Two-electron density-matrix bounds for GaH₃⁻, (7e, 7o)

The model geometry is C3v, with these bond lengths in Å: each Ga–H 1.62. Angle: H1–Ga–H2 112°. H is the Coulomb Hamiltonian of 7 electrons in the 7 natural orbitals of a ²A′ CASSCF/cc-pVDZ solution, with 14 inner orbitals (10 a′, 4 a″) kept full. This finite model is defined by its integrals in double precision, and its lower bounds say nothing about the continuum.

Orbitals (Cs labels; main atomic weights):
1 (a′): σ(Ga–H); H 1s 50%, Ga 4s 47%
2 (a′): σ(Ga–H1); H1 1s 41%, Ga 4p 38%
3 (a″): σ(Ga–H2, Ga–H3); H2/H3 1s 62%, Ga 4p 38%
4 (a′): on Ga; Ga 4p 80%, Ga 4s 13%
5 (a′): σ*(Ga–H); H 1s 44%, Ga 4s 37%
6 (a′): σ*(Ga–H1); Ga 4p 57%, H1 1s 24%
7 (a″): σ*(Ga–H2, Ga–H3); Ga 4p 57%, H2/H3 1s 36%

The determinant Φ with occupations |2221000⟩ and unpaired spins up lies at −1924.9130 hartree. E is H's lowest doublet eigenvalue, in millihartree (mEh) from there, and −E will be called the correlation energy. How closely does each positivity condition bound E, and what does it forbid?

Energy bounds are rounded outwards (lower ones down, upper ones up). The gaps and percentages that follow come from the printed numbers, and are rounded down where marked ≥.

⟨H⟩ is linear in the one- and two-electron density matrices (the moments), so its minimum under conditions that every state obeys is a lower bound, here certified in interval arithmetic. The minimizing moments are called the optimum. With annihilators a, occupations n = a†a and their total N, ⟨B†B⟩ ≥ 0 for any linear combination B of monomials aa (D), a†a† (Q) or a†a (G). For aaa (T1) or a†aa (T2), the three-electron terms cancel in ⟨B†B + BB†⟩ ≥ 0. With S_z = S = 1/2, the sum rules are ⟨X(N↑ − 4)⟩ = ⟨X(N↓ − 3)⟩ = ⟨XS₊⟩ = 0 for X = 1 or a†a. They fix 6 ↑↑, 12 ↑↓ and 3 ↓↓ electron pairs, and 3, 12 and 6 hole pairs. The 923 distinct moments fill blocks of these sizes.
operators | A′ | A″
D, Q, ΔS_z = 0 | 29 | 20
D, Q, ΔS_z = ±1 | 11 | 10
G, ΔS_z = 0 | 58 | 40
G, ΔS_z = ±1 | 29 | 20
T1, ΔS_z = ±1/2 | 75 | 72
T1, ΔS_z = ±3/2 | 15 | 20
T2, ΔS_z = ±1/2 | 260 | 230
T2, ΔS_z = ±3/2 | 75 | 72

H couples Φ by V = 75 mEh to a function with occupations |1121110⟩ that lies Δ = 1577 above it, so those two alone reach about Δ/2 − √(V² + Δ²/4) = −3.6. Full CI (404 ²A′ functions) gives a state Ψ with the leading weights |2221000⟩ 0.964, |1121110⟩ 0.0039, |1211101⟩ 0.0039, |2111101⟩ 0.0031, |2021020⟩ 0.0029, |2201002⟩ 0.0029 and occupations 1.984, 1.973, 1.973, 1.001, 0.031, 0.019, 0.019. Ψ proves E ≤ −42.7599 and is numerically exact, so a lower bound's gap to that is its own slack. Among cheaper upper bounds, CISD (89 functions) gives −41.69, CISDT (239 functions) gives −41.91 and CISDTQ (361 functions) gives −42.7531, with excitations counted by orbital occupations.

In the ladder, Pauli caps each spin orbital at one electron. An eigenvalue is the least value of a condition's mean square over B with coefficients of norm 1, and the last column has those below −10⁻⁵ of the next two conditions, at each optimum.
conditions | E ≥ | gap | gap over −E | seconds | eigenvalues
D | −1866 | 1823.2401 | 4264% | 0.5 | Q −1.5, G −3.9
D+Pauli | −1285 | 1242.2401 | 2905% | 0.4 | Q −0.99, G −2.3
DQ | −73.9 | 31.1401 | 73% | 0.5 | G −0.069, T1 −0.043
DG | −48.40 | 5.6401 | 13% | 0.7 | Q −0.012, T1 −0.013
DQG | −46.59 | 3.8301 | 9.0% | 0.8 | T1 −0.0051, T2 −0.0080
DQG+T1 | −43.319 | 0.5591 | 1.3% | 1.3 | T2 −0.00073
DQG+T2 | −42.7823 | 0.0224 | 0.052% | 10 | –
DQG+T1+T2 | −42.7822 | 0.0223 | 0.052% | 11 | –

D alone lets orbital 1 [σ(Ga–H)] hold 3.30 electrons, and Pauli closes 32% of the D gap.

The D+Pauli optimum violates Q, for example on orbitals 1 [σ(Ga–H)] and 3 [σ(Ga–H2, Ga–H3)]. For B = a†₁↑a†₃↑, B†B = (1−n₁↑)(1−n₃↑) = 1 − n₁↑ − n₃↑ + n₁↑n₃↑ has the rounded mean 0.000 in Ψ, but −0.583 in that optimum. In all, Q closes 97% of the D+Pauli gap. Imposing this inequality alone gains next to nothing. All of Q on these 2 orbitals gives E ≥ −1252, or 2.7% of the gain from Q.

The DQ optimum violates G, for example on orbitals 5 [σ*(Ga–H)] and 6 [σ*(Ga–H1)]. Take B₁ = a†₆↑a₅↓ and B₂ = a†₅↑a₆↓.
rounded mean of | Ψ | DQ
B₁†B₁ = n₅↓(1−n₆↑) = n₅↓ − n₅↓n₆↑ | 0.011 | 0.000
B₂†B₂ = (1−n₅↑)n₆↓ = n₆↓ − n₅↑n₆↓ | 0.005 | −0.002
B₁†B₂ = a†₅↓a₆↑a†₅↑a₆↓ = −a†₅↑a†₅↓a₆↓a₆↑ | −0.004 | −0.010
The last column's −0.002 for B₂ is already impossible, and the cross term makes it worse. For B = B₁ + B₂, ⟨B†B⟩ = 0.000 − 0.002 − 2×0.010 = −0.022, against 0.008 in Ψ. In all, G closes 88% of the DQ gap. Imposing this 2×2 block alone gives E ≥ −73.3, or 2.2% of the gain from G. All of G on these 2 orbitals gives E ≥ −71.0, or 11% of that gain.

The DG optimum violates Q, for example on orbitals 1 [σ(Ga–H)], 2 [σ(Ga–H1)], 5 [σ*(Ga–H)] and 6 [σ*(Ga–H1)]. Take B₁ = a†₆↑a†₆↓, B₂ = a†₅↑a†₅↓, B₃ = a†₂↑a†₂↓ and B₄ = a†₁↑a†₁↓.
rounded mean of | Ψ | DG
B₁†B₁ = (1−n₆↑)(1−n₆↓) = 1 − n₆↑ − n₆↓ + n₆↑n₆↓ | 0.9848 | 0.9839
B₂†B₂ = (1−n₅↑)(1−n₅↓) = 1 − n₅↑ − n₅↓ + n₅↑n₅↓ | 0.9763 | 0.9773
B₃†B₃ = (1−n₂↑)(1−n₂↓) = 1 − n₂↑ − n₂↓ + n₂↑n₂↓ | 0.0082 | 0.0086
B₄†B₄ = (1−n₁↑)(1−n₁↓) = 1 − n₁↑ − n₁↓ + n₁↑n₁↓ | 0.0023 | 0.0035
B₁†B₂ = a₆↓a₆↑a†₅↑a†₅↓ = a†₅↑a†₅↓a₆↓a₆↑ | 0.0045 | 0.0052
B₁†B₃ = a₆↓a₆↑a†₂↑a†₂↓ = a†₂↑a†₂↓a₆↓a₆↑ | −0.0538 | −0.0597
B₁†B₄ = a₆↓a₆↑a†₁↑a†₁↓ = a†₁↑a†₁↓a₆↓a₆↑ | −0.0218 | −0.0427
B₂†B₃ = a₅↓a₅↑a†₂↑a†₂↓ = a†₂↑a†₂↓a₅↓a₅↑ | −0.0513 | −0.0497
B₂†B₄ = a₅↓a₅↑a†₁↑a†₁↓ = a†₁↑a†₁↓a₅↓a₅↑ | −0.0357 | −0.0383
B₃†B₄ = a₂↓a₂↑a†₁↑a†₁↓ = a†₁↑a†₁↓a₂↓a₂↑ | 0.0035 | 0.0002
For B = B₁ + B₂ + 7B₃ + 9B₄, the last column gives ⟨B†B⟩ = 0.9839 + 0.9773 + 49×0.0086 + 81×0.0035 + 2×0.0052 − 14×0.0597 − 18×0.0427 − 14×0.0497 − 18×0.0383 + 126×0.0002 = −0.2879, against 0.4928 in Ψ. In all, Q closes 32% of the DG gap. Imposing this 4×4 block alone gives E ≥ −48.36, or 2.2% of the gain from Q. All of Q on these 4 orbitals gives E ≥ −48.26, or 7.7% of that gain.

The DQG optimum violates T1, for example on orbitals 1 [σ(Ga–H)], 4 [on Ga] and 6 [σ*(Ga–H1)]. Take B₁ = a₆↓a₄↓a₁↑ and B₂ = a₆↓a₄↓a₄↑ (braces are anticommutators).
rounded mean of | Ψ | DQG
{B₁†, B₁} = n₁↑n₄↓n₆↓ + (1−n₁↑)(1−n₄↓)(1−n₆↓) = 1 − n₁↑ − n₄↓ − n₆↓ + n₁↑n₄↓ + n₁↑n₆↓ + n₄↓n₆↓ | 0.0051 | 0.0035
{B₂†, B₂} = n₄↑n₄↓n₆↓ + (1−n₄↑)(1−n₄↓)(1−n₆↓) | 0.0015 | 0.0005
{B₁†, B₂} = [n₄↓n₆↓ − (1−n₄↓)(1−n₆↓)]a†₁↑a₄↑ = −(1 − n₄↓ − n₆↓)a†₁↑a₄↑ | 0.0024 | 0.0027
In the last column the cross term's size exceeds the Cauchy–Schwarz limit √(0.0035×0.0005) = 0.0013. For B = B₁ − B₂, ⟨B†B + BB†⟩ = 0.0035 + 0.0005 − 2×0.0027 = −0.0014, against 0.0018 in Ψ. In all, T1 closes 85% of the DQG gap. Imposing this 2×2 block alone gains next to nothing. All of T1 on these 3 orbitals gains next to nothing.

The DQG optimum violates T2, for example on orbitals 1 [σ(Ga–H)] and 2 [σ(Ga–H1)]. Take B₁ = a†₂↓a₂↑a₁↑ and B₂ = a†₁↓a₂↑a₁↑.
rounded mean of | Ψ | DQG
{B₁†, B₁} = n₁↑n₂↑(1−n₂↓) + (1−n₁↑)(1−n₂↑)n₂↓ = n₂↓ + n₁↑n₂↑ − n₁↑n₂↓ − n₂↑n₂↓ | 0.00328 | 0.00252
{B₂†, B₂} = n₁↑(1−n₁↓)n₂↑ + (1−n₁↑)n₁↓(1−n₂↑) | 0.00338 | 0.00136
{B₁†, B₂} = −[n₁↑n₂↑ − (1−n₁↑)(1−n₂↑)]a†₁↓a₂↓ = (1 − n₁↑ − n₂↑)a†₁↓a₂↓ | −0.00247 | −0.00218
In the last column the cross term's size exceeds the Cauchy–Schwarz limit √(0.00252×0.00136) = 0.00185. For B = B₁ + B₂, ⟨B†B + BB†⟩ = 0.00252 + 0.00136 − 2×0.00218 = −0.00048, against 0.00172 in Ψ. In all, T2 closes 99.4% of the DQG gap. Imposing this 2×2 block alone gains next to nothing. All of T2 on these 2 orbitals gains next to nothing.

T2 closes 96% of the DQG+T1 gap. Its eigenvalue −0.00073 at that optimum belongs to B = 0.30 a†₁↓a₂↓a₂↑ + 0.30 a†₁↓a₃↓a₃↑ − 0.22 n₅↓a₁↑ − 0.21 a†₅↓a₆↓a₂↑ + 0.21 a†₅↓a₇↓a₃↑ + …

The optima's moments, here and above, are uncertified. In this selection, n with no arrow counts both spins, and S is an orbital's spin.
rounded mean of | Ψ | DQG+T1+T2 | DQG+T1 | DQG | DQ
n₁ | 1.984 | 1.984 | 1.984 | 1.979 | 1.974
n₂, n₃ | 1.973 | 1.972 | 1.972 | 1.971 | 1.962
n₄ | 1.001 | 1.001 | 1.002 | 1.003 | 1.009
n₅ | 0.031 | 0.031 | 0.031 | 0.031 | 0.036
n₆, n₇ | 0.019 | 0.019 | 0.020 | 0.022 | 0.028
a†₆↑a†₆↓a₂↓a₂↑ | −0.054 | −0.054 | −0.054 | −0.060 | −0.096
a†₅↑a†₅↓a₂↓a₂↑ | −0.051 | −0.051 | −0.052 | −0.058 | −0.069
a†₅↑a†₅↓a₁↓a₁↑ | −0.036 | −0.036 | −0.036 | −0.035 | −0.059
S₅·S₆ | −0.006 | −0.006 | −0.005 | −0.004 | −0.007

So −42.7822 ≤ E ≤ −42.7599. CISD provably holds at least 41.69/46.59 ≥ 89.4% of the correlation energy by DQG, and 41.69/42.7822 ≥ 97.4% by DQG+T1+T2.